Freezing one spin at a time: a lower bound for a ring of 13 sites in the Hubbard model

The 13 sites have one orbital each, and the 13 bonds are 1–2–…–13 and 1–13. The Hamiltonian is H = −t Σ hᵢⱼ + U Σ nᵢ↑nᵢ↓, where hᵢⱼ = Σσ (c†ᵢσ cⱼσ + h.c.) hops along a bond. Here t = 1 and U = 8, so energies are in units of t.

We bound E₀, the lowest energy of this finite lattice model with six electrons, from below using only 13×13 matrices.

Bounds are rounded outwards (lower ones down, upper ones up), unless marked “about”. Gaps and percentages come from the printed numbers.

The one-electron levels are −2, −1.771 (twice), −1.136 (twice), −0.241 (twice), 0.709 (twice), 1.497 (twice) and 1.942 (twice), so six free electrons close a shell below a gap of 0.635. Minimizing the one-body part and the interaction separately gives about −11.08. From above, the best determinant found, with Sᶻ = 3, gives −8.055 and a Lanczos vector of spin 0 over 81,796 determinants gives E₀ ≤ −9.063, a correlation energy of 1.008.

Every multiplet has a state with three electrons of each spin. Write H = H↑ + H↓, where H↑ has the up spins' one-body terms and half of the interaction. The down electrons don't move in H↑ (a Falicov–Kimball model), so its minimum is found by freezing them on three sites, raising those by 4, and filling the lowest three levels. H↓ has the same minimum. There are 286 patterns, in 14 symmetry classes, and all were bounded in interval arithmetic in <0.01 s. These are the lowest eight and the highest two. A bond is cut if just one of its ends holds a frozen electron.

frozen on | equivalent patterns | bonds cut | moving electrons there | energy ≥
{1, 2, 3} | 13 | 2 | 0.02 | −4.9839
{1, 2, 6} | 26 | 4 | 0.03 | −4.8456
{1, 2, 7} | 26 | 4 | 0.03 | −4.8225
{1, 2, 4} | 26 | 4 | 0.02 | −4.7974
{1, 5, 9} | 13 | 6 | 0.05 | −4.7096
{1, 2, 8} | 13 | 4 | 0.05 | −4.7012
{1, 2, 5} | 26 | 4 | 0.06 | −4.6928
{1, 3, 7} | 26 | 6 | 0.05 | −4.6737
{1, 4, 8} | 26 | 6 | 0.08 | −4.5380
{1, 4, 7} | 13 | 6 | 0.09 | −4.4744

With {1, 2, 3} frozen, the filled levels are −1.925, −1.703 and −1.356, and the next is −0.896. No pattern cuts fewer than its two bonds. Before rounding, the filled levels add up to the table's first energy, so E₀ ≥ 2×(−4.9839) = −9.9678. That closes 55% of the distance from −11.08 to the upper bound and leaves 90% of the correlation energy. A term Σ wᵢ(nᵢ↑ − nᵢ↓) can be moved from one half to the other, but all sites are equivalent and the bound is concave in w, so that gains nothing. For other U and electron numbers N the same steps give:

U | N | a lowest pattern at w = 0 | bonds cut | E₀ ≥ | E₀ ≤ (determinant)
−4 | 6 | {1, 5, 9} | 6 | −16.943 | −15.107
0.5 | 6 | {1, 2, 6} | 4 | −10.778 | −10.737
2 | 6 | {1, 2, 3} | 2 | −10.287 | −9.699
4 | 6 | {1, 2, 3} | 2 | −10.087 | −8.584
16 | 6 | {1, 2, 3} | 2 | −9.901 | −8.055
8 | 2 | {1} | 2 | −3.900 | −3.770
8 | 4 | {1, 2} | 2 | −7.366 | −6.677
8 | 8 | {1, 2, 3, 4} | 2 | −10.979 | −7.638
8 | 10 | {1, 2, 3, 7, 8} | 4 | −9.603 | −6.001
8 | 12 | {1, 3, 5, 6, 8, 10} | 10 | −7.025 | −4.094